Onsager's bound for Mn¹⁶⁺

In atomic units and in the continuum, nine electrons around a fixed charge 25 have H = Σ (pᵢ²/2 − 25/rᵢ) + Σ 1/rᵢⱼ, with 36 pairs. Bound the lowest energy E.

Final and intermediate bounds are rounded outwards (lower ones down, upper ones up), with their coefficients rounded in the safe direction. Gaps and percentages come from the printed numbers.

1. Bare shells. The repulsion is positive and can be dropped. The levels −625/(2n²), with 2n² places each, fill as 2, 7, so E ≥ −(625/2)·(2 + 7/4) = −9375/8 ≥ −1171.9.

2. Screened shells. Let v = δ/(e^(δr) − 1). Lowering the centrifugal 1/r² to v² + δv makes −25v solvable (Eckart), with levels −(25/n − nδ/2)²/2 for all ℓ < n. Once n²δ ≥ 50 a level counts as 0, which is higher. Their filled sum is at least
S = −(25 − δ/2)² − (7/2)(25/2 − δ)² = −9375/8 + 225δ/2 − 15δ²/4.
A cloud with potential Q(1/r − v) turns p²/2 − 25/r into Q/25 of the screened operator plus 1 − Q/25 of the bare one, and each is filled separately.

3. Onsager's inequality. The kernel (1 − e^(−μr))/r < 1/r is positive definite, and completing its square about a potential u(r)/r with u(0) = 0 gives Σ 1/rᵢⱼ ≥ Σ u(rᵢ)/rᵢ − ½∫(u′² + u″²/μ²)dr − 9μ/2. For u = Q(1 − rv) the integral term is Q²(δ + δ³/(5μ²))(15 − π²)/36, and (15 − π²)/36 < 1/7. The best μ/δ is near (4Q²/315)^(1/3). Here and below, the rows show the best Q from a scan of integers, and a few others.
Q = 4, μ = 0.59δ: E ≥ (4/25)S − (21/25)·1171.9 − (16/7 + 16/(35·0.59²) + 9·0.59/2)δ ≥ −1171.9 + 11.74δ − 0.6δ², at least −1114.5 for δ = 9.8.
Q = 6, μ = 0.77δ: E ≥ (6/25)S − (19/25)·1171.9 − (36/7 + 36/(35·0.77²) + 9·0.77/2)δ ≥ −1171.9 + 16.65δ − 0.9δ², at least −1094.9 for δ = 9.2.
Q = 9, μ = δ: E ≥ (9/25)S − (16/25)·1171.9 − (81/7 + 81/(35·1²) + 9·1/2)δ ≥ −1171.9 + 22.11δ − 1.35δ², at least −1081.4 for δ = 8.2.
Q = 10, μ = 1.1δ: E ≥ (2/5)S − (3/5)·1171.9 − (100/7 + 100/(35·1.1²) + 9·1.1/2)δ ≥ −1171.9 + 23.40δ − 1.5δ², at least −1080.7 for δ = 7.8.

4. A trial state. For this bound, take the filling 1s² 2p⁶ 2s¹, which needn't be the atom's own. Average over determinants and drop exchange. By Newton's theorem each pair repels by at most ⟨1/r⟩ of its later member, so each subshell sees a point charge Z* and can be hydrogenic. Within a nodeless one there is a further factor 1 − C(4n, 2n)/16ⁿ, at most 5/8 for 1s and 0.73 for 2p. Some combination of hydrogenic 1s and 2s is orthogonal to the 1s already chosen, and serves as 2s with energy at most −Z*²/8.
1s²: Z* = 25 − 5/16 = 24.6875, energy −2·24.6875²/2 ≤ −609.4
2p⁶: Z* = 25 − 2 − 2.5·0.73 = 21.175, energy −6·21.175²/8 ≤ −336.2
2s¹: Z* = 25 − 8 = 17, energy −17²/8 ≤ −36.1
The sum gives E ≤ −981.7.

Result: −1080.7 ≤ E ≤ −981.7. Relative to the trial state's total binding, 981.7, the gaps are 19.4% (no repulsion) and 10.1% (Onsager). Screening with Q = 10 closes 47.9% of the first gap.

Uncertified slack: at Q = 10 and δ = 7.8 the true one-particle levels are 1s² −276.53, 2s² −50.67, 2p⁵ −48.96. They sum to about −899.2, against (2/5)S − (3/5)·1171.9 ≈ −912.1, so step 2 loses 12.9. A numerical mean field with exchange gives −1004.8, which is 23.1 below the trial bound. That leaves 63 of the gap 99 to Onsager's step and that estimate's own error.

Second case. Onsager's bound for Zn²¹⁺. Nine electrons around a fixed charge 30 have H = Σ (pᵢ²/2 − 30/rᵢ) + Σ 1/rᵢⱼ, with 36 pairs.

1. Bare shells. The levels −450/n², with 2n² places each, fill as 2, 7, so E ≥ −450·(2 + 7/4) = −1687.5.

2. Screened shells. Their filled sum is at least
S = −(30 − δ/2)² − (7/2)(15 − δ)² = −3375/2 + 135δ − 15δ²/4.

3. Onsager's inequality. The kernel (1 − e^(−μr))/r < 1/r is positive definite, and completing its square about a potential u(r)/r with u(0) = 0 gives Σ 1/rᵢⱼ ≥ Σ u(rᵢ)/rᵢ − ½∫(u′² + u″²/μ²)dr − 9μ/2. The best μ/δ is near (4Q²/315)^(1/3).
Q = 4, μ = 0.59δ: E ≥ (2/15)S − (13/15)·1687.5 − (16/7 + 16/(35·0.59²) + 9·0.59/2)δ ≥ −1687.5 + 11.74δ − 0.5δ², at least −1618.7 for δ = 12.
Q = 6, μ = 0.77δ: E ≥ (1/5)S − (4/5)·1687.5 − (36/7 + 36/(35·0.77²) + 9·0.77/2)δ ≥ −1687.5 + 16.65δ − 0.75δ², at least −1595.1 for δ = 11.
Q = 9, μ = δ: E ≥ (3/10)S − (7/10)·1687.5 − (81/7 + 81/(35·1²) + 9·1/2)δ ≥ −1687.5 + 22.11δ − 1.125δ², at least −1578.9 for δ = 9.8.
Q = 10, μ = 1.1δ: E ≥ (1/3)S − (2/3)·1687.5 − (100/7 + 100/(35·1.1²) + 9·1.1/2)δ ≥ −1687.5 + 23.40δ − 1.25δ², at least −1578.0 for δ = 9.4.

4. A trial state.
1s²: Z* = 30 − 5/16 = 29.6875, energy −2·29.6875²/2 ≤ −881.3
2p⁶: Z* = 30 − 2 − 2.5·0.73 = 26.175, energy −6·26.175²/8 ≤ −513.8
2s¹: Z* = 30 − 8 = 22, energy −22²/8 = −60.5
The sum gives E ≤ −1455.6.

Result: −1578.0 ≤ E ≤ −1455.6. Relative to the trial state's total binding, 1455.6, the gaps are 15.9% (no repulsion) and 8.4% (Onsager). Screening with Q = 10 closes 47.2% of the first gap.

Uncertified slack: at Q = 10 and δ = 9.4 the true one-particle levels are 1s² −406.66, 2s² −79.40, 2p⁵ −77.34. They sum to about −1358.8, against (1/3)S − (2/3)·1687.5 ≈ −1374.9, so step 2 loses 16.1. A numerical mean field with exchange gives −1484.8, which is 29.2 below the trial bound. That leaves 77.1 of the gap 122.4 to Onsager's step and that estimate's own error.

Third case. Onsager's bound for Sn⁴¹⁺. Nine electrons around a fixed charge 50 have H = Σ (pᵢ²/2 − 50/rᵢ) + Σ 1/rᵢⱼ, with 36 pairs.

1. Bare shells. The levels −1250/n², with 2n² places each, fill as 2, 7, so E ≥ −1250·(2 + 7/4) = −4687.5.

2. Screened shells. Their filled sum is at least
S = −(50 − δ/2)² − (7/2)(25 − δ)² = −9375/2 + 225δ − 15δ²/4.

3. Onsager's inequality. The kernel (1 − e^(−μr))/r < 1/r is positive definite, and completing its square about a potential u(r)/r with u(0) = 0 gives Σ 1/rᵢⱼ ≥ Σ u(rᵢ)/rᵢ − ½∫(u′² + u″²/μ²)dr − 9μ/2. The best μ/δ is near (4Q²/315)^(1/3).
Q = 4, μ = 0.59δ: E ≥ (2/25)S − (23/25)·4687.5 − (16/7 + 16/(35·0.59²) + 9·0.59/2)δ ≥ −4687.5 + 11.74δ − 0.3δ², at least −4572.7 for δ = 20.
Q = 6, μ = 0.77δ: E ≥ (3/25)S − (22/25)·4687.5 − (36/7 + 36/(35·0.77²) + 9·0.77/2)δ ≥ −4687.5 + 16.65δ − 0.45δ², at least −4533.6 for δ = 18.
Q = 9, μ = δ: E ≥ (9/50)S − (41/50)·4687.5 − (81/7 + 81/(35·1²) + 9·1/2)δ ≥ −4687.5 + 22.11δ − 0.675δ², at least −4506.6 for δ = 16.
Q = 10, μ = 1.1δ: E ≥ (1/5)S − (4/5)·4687.5 − (100/7 + 100/(35·1.1²) + 9·1.1/2)δ ≥ −4687.5 + 23.40δ − 0.75δ², at least −4505.1 for δ = 16.

4. A trial state.
1s²: Z* = 50 − 5/16 = 49.6875, energy −2·49.6875²/2 ≤ −2468.8
2p⁶: Z* = 50 − 2 − 2.5·0.73 = 46.175, energy −6·46.175²/8 ≤ −1599.0
2s¹: Z* = 50 − 8 = 42, energy −42²/8 = −220.5
The sum gives E ≤ −4288.3.

Result: −4505.1 ≤ E ≤ −4288.3. Relative to the trial state's total binding, 4288.3, the gaps are 9.3% (no repulsion) and 5.1% (Onsager). Screening with Q = 10 closes 45.7% of the first gap.

Uncertified slack: at Q = 10 and δ = 16 the true one-particle levels are 1s² −1176.36, 2s² −256.38, 2p⁵ −252.82. They sum to about −4129.6, against (1/5)S − (4/5)·4687.5 ≈ −4159.5, so step 2 loses 29.9. A numerical mean field with exchange gives −4342.1, which is 53.8 below the trial bound. That leaves 133.1 of the gap 216.8 to Onsager's step and that estimate's own error.